Heat-bath dynamics of sequences of 4 letters with forbidden neighbours

Each site of an infinite chain holds one of a, b, c, d. There may be no string bc, bd, cb, cc, cd, da or dd. All allowed configurations have equal weight. At rate 1 each site is redrawn given all the others. Bound the generator's gap Δ in equilibrium.

All bounds are rounded outwards (lower ones down, upper ones up). The percentage width comes from the printed bounds.

Minus the generator is H = Σhᵢ, with projectors hᵢ = 1 − (conditional average over site i). In each context, with a dot for that site, the odds of a:b:c:d are
1:1:1:0 in a·a
1:1:0:1 in a·b
1:0:0:1 in a·c
1:1:0:0 in b·a b·b
0:1:1:0 in d·a
Elsewhere its value is forced.
The moves connect all fillings of 3 or more sites, so only constants are invariant.

On 2 free sites (in parentheses) between fixed ones, the slowest blocks of H are
a(aa,ab,ac,ba,bb,ca,db,dc)a: [[8,−2,−2,−2,0,−2,0,0], [−2,8,−2,0,−2,0,−2,0], [−2,−2,7,0,0,0,0,−3], [−2,0,0,7,−3,−2,0,0], [0,−2,0,−3,7,0,−2,0], [−2,0,0,−2,0,4,0,0], [0,−2,0,0,−2,0,7,−3], [0,0,−3,0,0,0,−3,6]]/6, characteristic polynomial x(x − 1)(x − 2)²(36x⁴ − 144x³ + 199x² − 110x + 20), eigenvalues 0, 0.365, 0.738, 1, 1.26, …
a(aa,ab,ad,ba,bb,ca,db)b: [[8,−2,−2,−2,0,−2,0], [−2,8,−2,0,−2,0,−2], [−2,−2,4,0,0,0,0], [−2,0,0,7,−3,−2,0], [0,−2,0,−3,7,0,−2], [−2,0,0,−2,0,4,0], [0,−2,0,0,−2,0,4]]/6, characteristic polynomial x(x − 1)(x − 2)(3x² − 6x + 2)(9x² − 18x + 7), eigenvalues 0, (3 − √3)/3, (3 − √2)/3, 1, (3 + √2)/3, …
a(aa,ad,ba,ca)c: [[7,−3,−2,−2], [−3,3,0,0], [−2,0,4,−2], [−2,0,−2,4]]/6, characteristic polynomial x(x − 1)(3x² − 6x + 2), eigenvalues 0, (3 − √3)/3, 1, (3 + √3)/3
b(aa,ad,ba)c (and 2 more with this spectrum): [[2,−1,−1], [−1,1,0], [−1,0,1]]/2, eigenvalues 0, 1/2, 3/2

A short certificate, checked exactly, is M = 0.53{h₁,h₂} + 0.47{h₂,h₃} + {h₁,h₃} + ΣᵢΣ_P aᵢ(P) Pᵢ ≥ 0, where h = ΣP, with one projector P for each context:
context | a₁, a₂, a₃ | 1 − Σa
a·a | 0.23, 0.5, 0.18 | 0.09
a·b | 0.3, 0.4, 0.21 | 0.09
a·c | 0.28, 0.35, 0.28 | 0.09
b·a | 0.15, 0.5, 0.26 | 0.09
b·b | 0.15, 0.6, 0.16 | 0.09
d·a | 0.15, 0.4, 0.36 | 0.09
The anticommutators have total weight 1 at each distance up to 2, as in H², and farther terms commute and have products ≥ 0. So the translates of M add up to at most H² − 0.09H, and Δ ≥ 0.09.

The transfer matrix on a, b, c, d is [[1,1,1,1], [1,1,0,0], [1,0,0,0], [0,1,1,0]]. From x⁴ − 2x³ − x² − x + 1 = 0 its top eigenvalue is 2.497, with left vector (1, 0.9357, 0.5610, 0.4005) and right (1, 0.6681, 0.4005, 0.4280). Unrounded, these give P(aa) = 0.198, P(ab) = 0.132, P(ac) = 0.0794, P(ad) = 0.0848, P(ba) = 0.185, P(bb) = 0.124, P(ca) = 0.111, P(db) = 0.0530, P(dc) = 0.0318, which add up to 1 before rounding.

Upper bounds. A test function Σₓe^(ikx)uₓ gives Δ ≤ f/S, its Dirichlet form over its variance, per site. Below, [w] is 1 where the string w occurs and 0 elsewhere. For u = [a] − [c] at k = π, f sums probability × rate × |change|² over one direction of each move that contributes: (d→a)b 0.0530 × 1/3 × 1; (d→a)c 0.0318 × 1/2 × 1; a(b→a) 0.132 × 1/3 × 1; a(c→a) 0.0794 × 1/3 × 4; a(c→b) 0.0794 × 1/3 × 1; b(b→a) 0.124 × 1/2 × 1; d(c→b) 0.0318 × 1/2 × 1. S is the Fourier sum of the covariances at all distances, and both come from unrounded values. The best few distinct bounds from each length of string, with k the best multiple of π/2 or π/3 for each u:
u | mean | covariance at distance 0, 1, … | k | S | f | Δ ≤
[a] | 0.495 | 0.250, −0.0466, −0.00666 | 2π/3 | 0.326 | 0.166 | 0.510
[d] | 0.0848 | 0.0776, −0.00719, −0.00719 | 2π/3 | 0.1006 | 0.05125 | 0.510
[a] − [c] | 0.384 | 0.459, −0.139, 0.000704 | π | 0.691 | 0.288 | 0.417
[c] − [d] | 0.0263 | 0.195, −0.0325, −0.00192 | 2π/3 | 0.2455 | 0.1200 | 0.489
[ad] | 0.0848 | 0.0776, −0.00719, −0.00719 | 2π/3 | 0.1006 | 0.05125 | 0.510
[ca] | 0.111 | 0.0988, −0.0124, 0.00548 | π | 0.1285 | 0.06880 | 0.536
Optimizing u on 2, 3, 4, 5 sites (5, 13, 34, 83 parameters, 0.07 s) gives Δ ≤ 0.280, 0.2577, 0.2560, 0.2557 at k = 17π/24.

Lower bounds. Let εₘ be the least nonzero level of m consecutive terms with the worst fixed boundary. Terms more than 1 apart commute, so their products are ≥ 0, and ‖h‖ ≤ 1. Squaring the block and adding its translates, as Knabe did, then gives Δ ≥ (mεₘ − 1)/(m − 1). Gosset and Mozgunov's weights j(m + 1 − j) on the terms give (28/27)(ε₆ − 3/28) at m = 6. More flexibly, a semidefinite program makes Σᵢⱼhᵢhⱼ/(m − |i − j|) − γΣhᵢ/m + Y⊗1 − 1⊗Y ≥ 0 on the block, where Y acts on the excited states of m − 1 terms, within each class of strings that they connect. Over all translates Y cancels and only distant products are missing, so H² ≥ γH and Δ ≥ γ.
m | largest matrix | εₘ ≥ | that boundary | Knabe | Gosset–Mozgunov | unknowns in Y | γ | seconds
2 | 8 | 0.3648 | a…a | none | none | 10 | fails (≈ −0.11) | 0.04
3 | 19 | 0.2459 | a…c | none | none | 97 | 0.197 | 0.1
4 | 48 | 0.2459 | c…c | none | 0.0546 | 709 | 0.243 | 0.4
5 | 120 | 0.2477 | c…c | 0.0596 | 0.114 | 4673 | 0.2529 | 19
6 | 299 | 0.2500 | a…c | 1/10 | 4/27 | – | not run | 0.2

What mattered at m = 4. Each version of that inequality is limited by a worst block state (uncertified), whose products at distance 0, 1, … add up to about the best γ, in units of its energy. With Y = 0 it has ≈0, 29, 52, 19% of its energy on successive terms, whereas Y forces equal shares.
version | % of its energy in the leading contexts | products by distance | γ
Y = 0 | a·a: 45, a·c: 24, b·a: 17, a·b: 13, the rest: 1 | 1.0000, −1.0309, 0.0443, ≈0 | 0.0134
no products beyond distance 1 | a·a: 35, a·b: 33, b·a: 13, a·c: 8, the rest: 11 | 1.0000, −0.9299 | 0.0701
full | a·b: 34, a·a: 34, b·a: 11, a·c: 10, the rest: 11 | 1.000, −0.836, 0.077, 0.003 | 0.243

So 0.2529 ≤ Δ ≤ 0.2557, a width of 1.1% of the upper bound.